Anticommutation bounds for Ising bonds with mixed axes on a 13-site fragment of the face-centred cubic lattice

With Pauli matrices X, Y, Z on 13 sites, H is the sum of
XᵢXⱼ on i–j = 7–9, 7–11, 7–12, 8–10, 8–11, 8–13
3ZᵢZⱼ on i–j = 3–7, 4–8, 5–7, 6–8
YᵢYⱼ on i–j = 1–3, 1–4, 2–5, 2–6, 9–11, 10–11, 11–12, 11–13
Bound its lowest eigenvalue E₀.

Bounds, including those on the stars' eigenvalues, are rounded outwards (lower ones down, upper ones up). Percentages come from the printed bounds.

The 18 terms alone give E₀ ≥ −14×1 − 4×3 = −26. If strings P anticommute in pairs, (Σ cP)² = Σ c². Split H into such groups, and add up their minima:
  X₇X₉ + Y₉Y₁₁ ≥ −√2
  X₇X₁₁ ≥ −1
  X₇X₁₂ + Y₁₁Y₁₂ ≥ −√2
  X₈X₁₀ + Y₁₀Y₁₁ ≥ −√2
  X₈X₁₁ ≥ −1
  X₈X₁₃ + Y₁₁Y₁₃ ≥ −√2
  3Z₃Z₇ + Y₁Y₃ ≥ −√10
  3Z₄Z₈ + Y₁Y₄ ≥ −√10
  3Z₅Z₇ + Y₂Y₅ ≥ −√10
  3Z₆Z₈ + Y₂Y₆ ≥ −√10
So E₀ ≥ −4×√2 − 2×1 − 4×√10 ≥ −20.306.

Halving some terms between two groups does better:
  X₇X₉ + 1.5Z₃Z₇ ≥ −√3.25
  0.5X₇X₁₁ + Y₁₀Y₁₁ ≥ −√1.25
  0.5X₇X₁₁ + Y₁₁Y₁₃ ≥ −√1.25
  X₇X₁₂ + 1.5Z₅Z₇ ≥ −√3.25
  X₈X₁₀ + 1.5Z₄Z₈ ≥ −√3.25
  0.5X₈X₁₁ + Y₉Y₁₁ ≥ −√1.25
  0.5X₈X₁₁ + Y₁₁Y₁₂ ≥ −√1.25
  X₈X₁₃ + 1.5Z₆Z₈ ≥ −√3.25
  1.5Z₃Z₇ + Y₁Y₃ ≥ −√3.25
  1.5Z₄Z₈ + Y₁Y₄ ≥ −√3.25
  1.5Z₅Z₇ + Y₂Y₅ ≥ −√3.25
  1.5Z₆Z₈ + Y₂Y₆ ≥ −√3.25
So E₀ ≥ −8×√3.25 − 4×√1.25 ≥ −18.895.

Or split H into stars, each with half of each of one site's bonds. Their lowest eigenvalues are at least −1 for {1,2}, −1.582 for {3,4,5,6}, −3.355 for {7,8}, −0.708 for {9,10,12,13} and −2.237 for {11}, so E₀ ≥ −20.107.

From above, take a stabilizer state with Z₃Z₇ = Z₄Z₈ = Z₅Z₇ = Z₆Z₈ = Y₉Y₁₁ = Y₁₀Y₁₁ = Y₁₁Y₁₂ = Y₁₁Y₁₃ = −1. The other 10 terms average 0, as each anticommutes with one of these (X₇X₉ with Z₃Z₇, X₇X₁₁ with Z₃Z₇, X₇X₁₂ with Z₃Z₇, X₈X₁₀ with Z₄Z₈, X₈X₁₁ with Z₄Z₈, X₈X₁₃ with Z₄Z₈, Y₁Y₃ with Z₃Z₇, Y₁Y₄ with Z₄Z₈, …). So E₀ ≤ −4×3 − 4×1 = −16.

A Lanczos vector on 8192 states certifies E₀ ≤ −17.12357. Relative to that upper bound, the groups are 10% off, the stars 17% and the stabilizer state 6.6%. A moment bound minimizes ⟨H⟩ requiring only ⟨O†O⟩ ≥ 0, for O in the span of 1 and:
  the 39 single Paulis (17 moments after symmetry): no gain over −26
  the 18 terms, knowing only which anticommute (Lovász): E₀ ≥ −18.868, 10% off
  the terms, with their true products (33 moments): E₀ ≥ −18.868, 10% off
  + all strings on a site or bond (73 moments, 0.1 s): E₀ ≥ −17.677, 3.2% off
  + products of touching terms (155 moments, 0.2 s): E₀ ≥ −17.197, 0.43% off
  + products of any two terms (397 moments, 1 s): E₀ ≥ −17.1320, 0.049% off

Uncertified means of each type of term:
term | Lovász | last relaxation | a ground state
XX | −0.530 | −0.180 | −0.175
ZZ | −0.848 | −0.902 | −0.903
YY | −0.689 | −0.653 | −0.654